Band minimum with Rashba spin–orbit coupling, in a square lattice with plane group p4mm

A spin-½ particle in the infinite plane has H = p² + 0.5 p₁σy − 0.5 p₂σx + V, where p₁ and p₂ are the components of −i∇ along ∇x and across it (on the side of ∇y), and

V = −0.3 C₁ + 0.3 C₂
C₁ = cos x + cos y
C₂ = cos 2x cos y + cos x cos 2y

Lengths are in units of a/2π and energies of (2πħ/a)²/2m, for a square of side a. Reciprocal vectors G = (h, j) have integer entries, and |G|² = h² + j². Bound its least energy E₁ over all Bloch vectors.

Bounds are rounded outwards (lower ones down, upper ones up), and squared distances are rounded up. Percentages come from the printed numbers.

Term by term V ≥ −(0.3×2 + 0.3×2) = −1.2, and subdividing the cell proves V ≥ v = −0.601. First bound E₀, the least energy of p² + V, whose eigenfunction is positive and so fully symmetric.

function | t = p² | mean square
f₁ = 1 | 0 | 1
f₂ = cos x + cos y | 1 | 1
f₃ = cos x cos y | 2 | 1/4
f₄ = cos 2x + cos 2y | 4 | 1
f₅ = cos 2x cos y + cos x cos 2y | 5 | 1/2
f₆ = cos 2x cos 2y | 8 | 1/4
f₇ = cos 3x cos y + cos x cos 3y | 10 | 1/2

C₁f₁ = f₂
C₂f₁ = f₅
Vf₁ = −0.3 f₂ + 0.3 f₅
C₁f₂ = f₁ + 2 f₃ + (1/2) f₄
C₂f₂ = f₃ + (1/2) f₄ + f₆ + (1/2) f₇
Vf₂ = −0.3 f₁ − 0.3 f₃ + 0.3 f₆ + 0.15 f₇

Orthogonal to f₁ and f₂, p² + V ≥ t + v ≥ 2 − 0.601 = 1.399. So E = −0.094 is a lower bound if the Schur complement of p² + V − E on f₁ and f₂ is nonnegative. Each other function lowers that by at most the product of its couplings over t + v − E, which leaves [[a, b], [b, c]], with
a = 0.094 − 0.045/4.493 ≥ 0.0839
c = 1.094 − 0.0225/1.493 − 0.0225/7.493 − 0.01125/9.493 ≥ 1.0747
b = −0.3
As a > 0 and ac ≥ b², E₀ ≥ −0.094. From above, f₁ + u f₂ has energy (−0.6 u + u²)/(1 + u²), and u = 0.28 gives E₀ ≤ −0.083. More functions give −0.09230 ≤ E₀ ≤ −0.09229.

Without V the least energy is min [p² − 0.5 |p|] = −0.0625, so E₁ ≥ −0.6635. Multiplying the minimizing spinor plane wave by that eigenfunction gives E₁ ≤ E₀ − 0.0625 ≤ −0.1547. Completing squares, H = (p₁ + 0.25σy)² + (p₂ − 0.25σx)² − 0.125 + V. A gauge field, even a matrix one, can't bring the kinetic energy below that of the spinor's modulus, so this diamagnetic inequality gives E₁ ≥ E₀ − 0.125 ≥ −0.2173. Or give a share s of p² to the spin terms and the rest to V, and add the two parts' least energies. These rows include the best of s = 0.1, 0.2, …, 0.9:

s | spin part ≥ | lattice part ≥ | E₁ ≥
0.3 | −0.2084 | −0.1243 | −0.3327
0.5 | −0.1250 | −0.1591 | −0.2841
0.7 | −0.0893 | −0.2153 | −0.3046

V's symmetries, with the spin turned to match, and time reversal leave 1/8 of the zone, a triangle with corners Γ = (0, 0), X = (1/2, 0) and M = (1/2, 1/2). Keep 74 spinor waves, and use H ≥ p² − 0.5 |p| − 0.601 on the rest, with |p| ≥ |G| − max |k|, in a Schur complement at energy 0.5, to get a lower matrix. Cut the domain into cells, and let μ be the lower matrix's least eigenvalue at k, which is at most the lowest band there. For any point c, μ − |k − c|² is concave in k, so its least value at the corners bounds the whole cell. With rounded entries, eight triangles give E₁ ≥ −0.1761:

corners | μ there | c | squared distance to c | least difference
Γ, (1/4, 0), (1/8, 1/8) | −0.1146, −0.1638, −0.1610 | (0.19, 0.06) | 0.0397, 0.0072, 0.0085 | −0.1710
(1/8, 1/8), (1/4, 0), (1/4, 1/8) | −0.1610, −0.1638, −0.1656 | (0.21, 0.07) | 0.0103, 0.0065, 0.0047 | −0.1713
(1/8, 1/8), (1/4, 1/8), (1/4, 1/4) | −0.1610, −0.1656, −0.1617 | (0.21, 0.17) | 0.0093, 0.0037, 0.0080 | −0.1703
(1/4, 0), (3/8, 1/8), (1/4, 1/8) | −0.1638, −0.1502, −0.1656 | (0.25, 0.07) | 0.0049, 0.0187, 0.0031 | −0.1689
(1/4, 0), X, (3/8, 1/8) | −0.1638, −0.1113, −0.1502 | (0.29, 0.04) | 0.0032, 0.0457, 0.0145 | −0.1670
(1/4, 1/8), (3/8, 1/8), (1/4, 1/4) | −0.1656, −0.1502, −0.1617 | (0.25, 0.17) | 0.0021, 0.0177, 0.0064 | −0.1681
(1/4, 1/4), X, (1/2, 1/4) | −0.1617, −0.1113, −0.1247 | (0.32, 0.18) | 0.0098, 0.0648, 0.0373 | −0.1761
(1/4, 1/4), (1/2, 1/4), M | −0.1617, −0.1247, −0.0617 | (0.3, 0.25) | 0.0025, 0.0400, 0.1025 | −0.1647

Ritz's value at (3/16, 3/16), found by the bisection below, gives E₁ ≤ −0.167070. The slack is the distance to the best upper bound, as a share of E₀ − E₁ ≈ 0.0748. Now bisect the worst cell repeatedly, each half keeping its parent's bound if that is better. Here the corner values and distances aren't rounded.

method | E₁ ≥ | slack | time
diamagnetic | −0.2173 | 67% | –
sharing, s = 0.5 | −0.2841 | 156% | –
one triangle | −0.2156 | 65% | 7 ms
eight triangles | −0.1728 | 7.7% | 74 ms
30 triangles | −0.16735 | 0.37% | 0.3 s
120 triangles | −0.167085 | 0.020% | 1.1 s

So −0.167085 ≤ E₁ ≤ −0.167070. At Γ the band is at least −0.1146, so the minimum isn't there. The spin terms gain between 1.19 and 1.20 times what they do without V. At other couplings:

spin–orbit terms times | E₀ − E₁ | without V | a near-best k
0.5 | [0.0180, 0.0181] | 0.0156 | (0.09, 0.09)
1 | [0.0747, 0.0748] | 0.0625 | (0.19, 0.19)
1.5 | [0.1782, 0.1783] | 0.1406 | (0.31, 0.31)